Blume–Emery–Griffiths model on the hexagonal diamond lattice, with J₁, J₁′, K₁ and D

The infinite hexagonal diamond lattice has sites (1,0,−1), (0,0,0), (0,0,3), (1,0,4), repeated with periods (1,1,0), (−1,2,0) and (0,0,8), with metric R² = 8x² + 8xy + 8y² + z². Each site has a spin S = 0 or ±1, and H = Σ J SᵢSⱼ + Σ K Sᵢ²Sⱼ² + Σ D Sᵢ², counting each pair once, with couplings labelled by symmetry class.

class | R² | example | pairs per site
1 | 9 | (1,0,−1) to (0,0,0), Δz = ±1 | 3/2
1′ | 9 | (0,0,0) to (0,0,3), Δz = ±3 | 1/2

Bound the ground-state energy per site, E₀, for (J₁, J₁′, K₁, D) = (6, 5, 5, 7), (4, 1, 2, 1) and (3, −1, −1, 1).

With spatial averages Q = ⟨S²⟩, C = ⟨SᵢSⱼ⟩ and X = ⟨Sᵢ²Sⱼ²⟩, the energy per site is E = (3/2)J₁C₁ + (1/2)J₁′C₁′ + (3/2)K₁X₁ + DQ. An inequality that holds in every state of a small cluster can be averaged over all the cluster's symmetry images. That makes it a linear constraint on these moments in any configuration, periodic or not. Below, a, b, c, … are the values on a cluster's sites, in order, and brackets give the classes of their pairs. Each step adds a constraint that the last optimum violates, and minimizes E again. The steps were picked from a wider search, with the final certificate known.

For (6, 5, 5, 7), E = 7Q + 9C₁ + (5/2)C₁′ + (15/2)X₁. Term by term, E ≥ −23/2 at the moments (Q, C₁, C₁′, X₁) = (0, −1, −1, 0).
On the pair a (1,0,−1), b (0,0,0) [in class 1], ab + a²b² ≥ 0 in all 3² states, so L₁ = C₁ + X₁ ≥ 0. It was −1 at the last optimum; now linear programming gives E ≥ −4 at (0, −1, −1, 1).
On (0,0,0), (0,0,3) [in class 1′], a² + b² + 2ab ≥ 0 in all 3² states, so L₂ = Q + C₁′ ≥ 0. It was −1; now E ≥ −3/2 at (0, −1, 0, 1).
On the sites of L₁, a² + b² − 2a²b² ≥ 0 in all 3² states, so L₃ = Q − X₁ ≥ 0. It was −1; now E ≥ 0 at (0, 0, 0, 0).
The certificate is E = 9L₁ + (5/2)L₂ + (3/2)L₃ + 3Q, in which no term is negative. From above, a search of periodic cells suggests S = 0 everywhere. Per cell SᵢSⱼ sums to 0 over 6 and 0 over 2 pairs, which matches the optimum, so E₀ = 0.
Relative to the ordering energy (a uniformly random configuration’s energy minus this one’s), 8, the gap went 144%, 50%, 19%, 0, and dropping one constraint reopens it to 113% (L₁), 31% (L₂) or 19% (L₃). For general couplings the multipliers are 3J₁/2 on L₁, J₁′/2 on L₂, (3J₁ − 3K₁)/2 on L₃ and (3K₁ + 2D − 3J₁ − J₁′)/2 on Q. Varying D alone, the proof holds for D ≥ 4. Below 4 the structure is beaten by S = −1 where z ≡ 0 mod 2; otherwise S = +1 (4-site cell), with moments (1, −1, −1, 1).

For (4, 1, 2, 1), E = Q + 6C₁ + (1/2)C₁′ + 3X₁. With L₁ to L₃, E ≥ −5/2 at (1, −1, −1, 1).
The certificate is E + 5/2 = (7/2)L₁ + (1/2)L₂ + (1/2)L₃ + (5/2)(1 + C₁). Take S = −1 where z ≡ 0 mod 2; otherwise S = +1 (4-site cell). Per cell SᵢSⱼ sums to −6 over 6 and −2 over 2 pairs, which matches the optimum, so E₀ = −5/2.
Relative to the ordering energy, 2 + 5/2 = 9/2, dropping one constraint reopens the gap to 78% (L₁) or 11% (L₃). Dropping just L₂ costs nothing. For general couplings the multipliers are (3K₁ + 2D − J₁′)/2 on L₁, J₁′/2 on L₂, (2D − J₁′)/2 on L₃ and (3J₁ + J₁′ − 3K₁ − 2D)/2 on (1 + C₁). Varying J₁′ alone, the proof holds for 0 ≤ J₁′ ≤ 2. Below 0 the structure is beaten by S = −1 where x − y ≡ 0 mod 3; otherwise S = +1 (4-site cell), with moments (1, −1, 1, 1).

For (3, −1, −1, 1), E = Q + (9/2)C₁ − (1/2)C₁′ − (3/2)X₁. With L₁ to L₃, E ≥ −11/2 at (1, −1, 1, 1).
The certificate is E + 11/2 = L₃ + (9/2)(1 + C₁) + (1/2)(1 − C₁′) + (1/2)(1 − X₁). Take S = −1 where x − y ≡ 0 mod 3; otherwise S = +1 (4-site cell). Per cell SᵢSⱼ sums to −6 over 6 and 2 over 2 pairs, which matches the optimum, so E₀ = −11/2.
Relative to the ordering energy, 11/2, dropping one constraint reopens the gap to 18% (L₃). As Q = 1 + L₃ − (1 − X₁), and Q ≤ 1 always, any configuration within ε of E₀ has 1 − 2ε ≤ Q ≤ 1.

The searches whose results were kept took under 0.01 s, with candidate clusters and inequalities already listed.